Bounds on the spin states of a dimer of σ-bonded four-orbital ions with 10 electrons

The cluster has eight orbitals and 10 electrons, with model parameters in eV:
- ions A and B: orbitals σ, a, b and c at ε = 0; U = 2.5, J = 0.5
Each atom has Σ εᵢnᵢ + U Σ nᵢ↑nᵢ↓, plus Kanamori's (U − 5J/2)nᵢnⱼ − 2J Sᵢ·Sⱼ + J(c†ᵢ↑c†ᵢ↓cⱼ↓cⱼ↑ + h.c.) for each pair of its orbitals. The hopping −t Σσ (c†ᵢσ cⱼσ + h.c.) has t = 1.4 for A(σ)–B(σ).

E(S) is this finite model's lowest energy with total spin S, measured from 26 eV, the rounded minimum without hopping. Which spin is lowest, and how much of the Hilbert space does a proof need?

Bounds are rounded outwards (lower ones down, upper ones up, after a tiny safety margin that can shift even round values). Differences and percentages come from the printed numbers.

Write n(s) for an atom with n electrons and spin s. The atomic multiplets used below are
- A and B: 4(2) at 6; 4(1) at 8 and 9; 4(0) at 9 and 10; 5(3/2) at 13; 5(1/2) at 14.5; 6(1) at 21; 6(0) at 22

Sort the states of spin S into classes by the multiplet on each atom, merging classes that differ by a symmetry of the bond pattern. If a state's parts have lengths xₖ, then ⟨H⟩ ≥ Σ fₖxₖ² − 2Σ τₖₗxₖxₗ, where fₖ is class k's atomic energy and τₖₗ, for l < k, is the norm of the hopping between two classes. So this comparison matrix's lowest eigenvalue bounds E(S) from below. H also conserves the parity of the electron count in each of {A(σ), B(σ)}, A(a), A(b), A(c), B(a), B(b) and B(c), so each parity sector can have its own matrix, and E(S) is at least the least of their bounds. Numerically a lowest state lies in (even, even, odd, odd, odd, odd, even) for S = 0 and (odd, odd, odd, odd, odd, even, odd) for S = 3. There the matrix has six classes for S = 0 and two classes for S = 3.

class | A B | f | τ to earlier rows, S = 0 | τ to earlier rows, S = 3 | x² at the bound, S = 0 | true weight
1 | 5(3/2) 5(3/2) | 0 | – | – | 0.694 | 0.737
2 | 6(1) 4(2) | 1 | no such state | 1.40 to 1 | – | –
3 | 5(1/2) 5(1/2) | 3 | – | no such state | 0.061 | 0.033
4 | 6(1) 4(1) | 3 | 1.62 to 1, 1.14 to 3 | no such state | 0.142 | 0.139
5 | 6(1) 4(1) | 4 | 1.62 to 1, 1.14 to 3 | no such state | 0.093 | 0.091
6 | 6(0) 4(0) | 5 | 1.98 to 3 | no such state | 0.006 | <10⁻⁵
7 | 6(0) 4(0) | 6 | 1.98 to 3 | no such state | 0.004 | <10⁻⁵

With their entries unrounded, the matrices' lowest eigenvalues are at least −1.325 and −0.987. Next, keep all states below a cut in f. Alone they give an upper bound. Keeping their coupling to the rest, whose own block is replaced by floors from its comparison matrix, gives a lower bound. For S = 0 the cuts keep 16, 16 and 760 of 1176 states. The last row is a verified diagonalization, and the others took 18 s in all.

method | E(0) | E(1) | E(2) | E(3)
classes by charge alone | ≥ −1.785 | ≥ −2.526 | ≥ −2.522 | ≥ −0.987
classes by multiplet | ≥ −1.957 | ≥ −2.783 | ≥ −2.193 | ≥ −0.987
classes by multiplet and parity | ≥ −1.325 | ≥ −1.385 | ≥ −1.196 | ≥ −0.987
cut at 1 eV | [−1.325, 0.001] | [−1.385, 0.001] | [−1.196, 0.001] | [−0.987, 0.001]
cut at 3 eV | [−1.325, 0.001] | [−1.385, −0.489] | [−1.061, −0.747] | [−0.987, −0.986]
cut at 6 eV | [−1.273, −1.272] | [−1.210, −1.209] | [−1.061, −1.060] | [−0.987, −0.986]
all states | [−1.2723, −1.2722] | [−1.2099, −1.2098] | [−1.0605, −1.0604] | [−0.9867, −0.9866]

For S = 0 the multiplet bound in the sector shown misses the last row's upper end by 0.0528 eV, or 4.2% of |E(0)|, which measures the gain from hopping. Making the true state's couplings between classes all negative changes nothing, so the slack comes from its parts not attaining the norms and floors. Finer classes needn't help: for S = 0 and 1, splitting the charge classes by multiplet lowers the bound. The ground state is a singlet, and the triplet is 62.3 to 62.5 meV higher. Given its upper bound, the rows down to the cut at 6 eV already exclude the other spins shown. Comparing the bounds by multiplet and parity with each other would wrongly favour S = 1. Successive intervals from S = 0 are in the ratio 1 : 2.39 : 1.18, where a Heisenberg coupling gives 1 : 2 : 3 and pure double exchange gives equal ones.

With every hopping scaled, the bound by multiplet and parity and a numerical eigenvector give these brackets.

factor | E(0) | E(1) | E(2) | E(3) | width/|E(0)|
0.25 | [−0.09414, −0.09409] | [−0.08008, −0.07992] | [−0.0816, −0.0776] | [−0.11033, −0.11032] | 0.053%
0.5 | [−0.3646, −0.3626] | [−0.3290, −0.3215] | [−0.325, −0.275] | [−0.36024, −0.36023] | 0.55%
1.5 | [−2.656, −2.440] | [−2.921, −2.386] | [−2.307, −2.264] | [−1.65871, −1.65870] | 8.9%
2 | [−4.185, −3.716] | [−4.752, −3.671] | [−3.57648, −3.57647] | [−2.34430, −2.34429] | 13%